The one-dimensional soft-Coulomb model of He₂⁺

Three electrons on a continuous line repel by w(r) = 1/√(r² + 2.25), in atomic units. Fixed nuclei of charges 2 and 2 at x = −2.5 and 2.5 attract each with v(x) = −2/√((x + 2.5)² + 2.25) − 2/√((x − 2.5)² + 2.25). E is the lowest doublet, and E′ the lowest quartet. Nuclear repulsion is not included.

Bounds, including those on v, orbital energies and Onsager's cost, are rounded outwards (lower ones down, upper ones up). Gaps and the percentage recovered come from the printed numbers.

Cutting the line at ±15 with Neumann conditions can only lower E, and v ≥ −0.273 outside. With one, two or three electrons out there, their repulsion dropped and the rest bounded as below, the energy is at least −2.683 − 0.273 = −2.956, −1.494 − 2 × 0.273 = −2.040 or −3 × 0.273 = −0.819. So a lower bound for |x| < 15 holds on the whole line, up to −2.956.

At the nuclei, v(2.5) = −2/√27.25 − 4/3 = −1.716. Inside the cuts, orbitals 1 to 5 have energies of at least −1.494, −1.404, −1.074, −0.845, −0.652. Dropping w gives E ≥ −2 × 1.494 − 1.404 = −4.392.

Onsager: w is positive definite, so the three electrons with countercharges 1.3 and 1.3 at −2.5 and 2.5 have energy ≥ 0, self-terms included. In place of their repulsion, v becomes −0.7/√((x + 2.5)² + 2.25) − 0.7/√((x − 2.5)² + 2.25), at a cost of ½(3 + 1.3² + 1.3²)w(0) + 1.69w(5) ≤ 2.451. The new levels inside the cuts give E ≥ −2 × 0.499 − 0.406 − 2.451 = −3.855, recovering 56% of w's effect (about 0.965).

A preliminary trial state gives E ≤ −3.42. Bazley's inequality w ≥ P[P(w + c)⁻¹P]⁻¹P − c holds for any projection P and shift c > 0. If P keeps the orbital products with energy under the cutoff −3.42 + 3c, all others stay at or above −3.42, and a finite matrix gives the bound. Projected singly, the pairs in the orbitals (1,1,2), even or odd under exchange, would trade means for harmonic means:
pair | number | ⟨w⟩ | 1/⟨1/(w + 0.1)⟩ − 0.1
(1,1) even | 1 | 0.402 | 0.346
(1,2) odd | 1.5 | 0.378 − 0.135 ≈ 0.243 | 0.226
(1,2) even | 0.5 | 0.378 + 0.135 ≈ 0.513 | 0.480
First order is about −4.392 + 0.402 + 1.5 × 0.243 + 0.5 × 0.513 ≈ −3.369. The cutoff −3.12 keeps 44 doublets and gives −3.430. The best trial state's main configurations in the first eight orbitals have these uncertified weights.
orbitals | energy | in that matrix's lowest state | in the best trial state
(1,1,2) | −2 × 1.494 − 1.404 = −4.392 | 0.9033 | 0.8987
(1,2,3) | −1.494 − 1.404 − 1.074 = −3.972 | 0.0636 | 0.0632
(1,1,4) | −2 × 1.494 − 0.845 = −3.833 | 0.0237 | 0.0247
(1,2,5) | −1.494 − 1.404 − 0.652 = −3.550 | 0.0040 | 0.0047
(2,3,3) | −1.404 − 2 × 1.074 = −3.552 | 0.0027 | 0.0034
(1,3,4) | −1.494 − 1.074 − 0.845 = −3.413 | 0.0015 | 0.0020
(2,4,4) | −1.404 − 2 × 0.845 = −3.094 | left out | 0.0005
all others | – | 0.0012 | 0.0028

Rayleigh–Ritz with walls at ±15 gives upper bounds, and gaps are relative to w's effect, 0.965.
c | cutoff | Neumann states | lower | upper | gap | time
0.1 | −3.12 | 44 | −3.4298 | −3.4241 | 0.59% | 80 ms
0.3 | −2.52 | 130 | −3.4274 | −3.4262 | 0.12% | 0.10 s
0.5 | −1.92 | 318 | −3.42683 | −3.42643 | 0.041% | 0.13 s
1 | −0.42 | 1375 | −3.426601 | −3.426544 | 0.0059% | 1.8 s
So −3.426601 ≤ E ≤ −3.426544. The trial state has ⟨Σw⟩ ≈ 0.912 and largest natural occupations 1.960, 0.998, 0.036, 0.004, with 1.50 and 1.50 electrons nearest to x = −2.5 and 2.5.

The same method encloses the other state.
state | bound without w (inside the cuts) | main orbitals and weight | lower | upper | minus E
lowest quartet | −3.972 | (1,2,3), 92% | −3.164966 | −3.164949 | [0.261578, 0.261652]

Moving the two nuclei gives:
distance | nuclear repulsion | that plus E | E′ − E
4 | 4w(4) = 0.9363 | [−2.68228, −2.68209] | [0.32619, 0.32649]
4.5 | 4w(4.5) = 0.8433 | [−2.67204, −2.67185] | [0.28887, 0.28914]
5 | 4w(5) = 0.76626103 | [−2.660340, −2.660282] | [0.261578, 0.261652]
5.5 | 4w(5.5) = 0.7016 | [−2.64956, −2.64915] | [0.24216, 0.24277]
6.5 | 4w(6.5) = 0.5996 | [−2.63209, −2.63165] | [0.22187, 0.22247]
The total rises at each step outwards.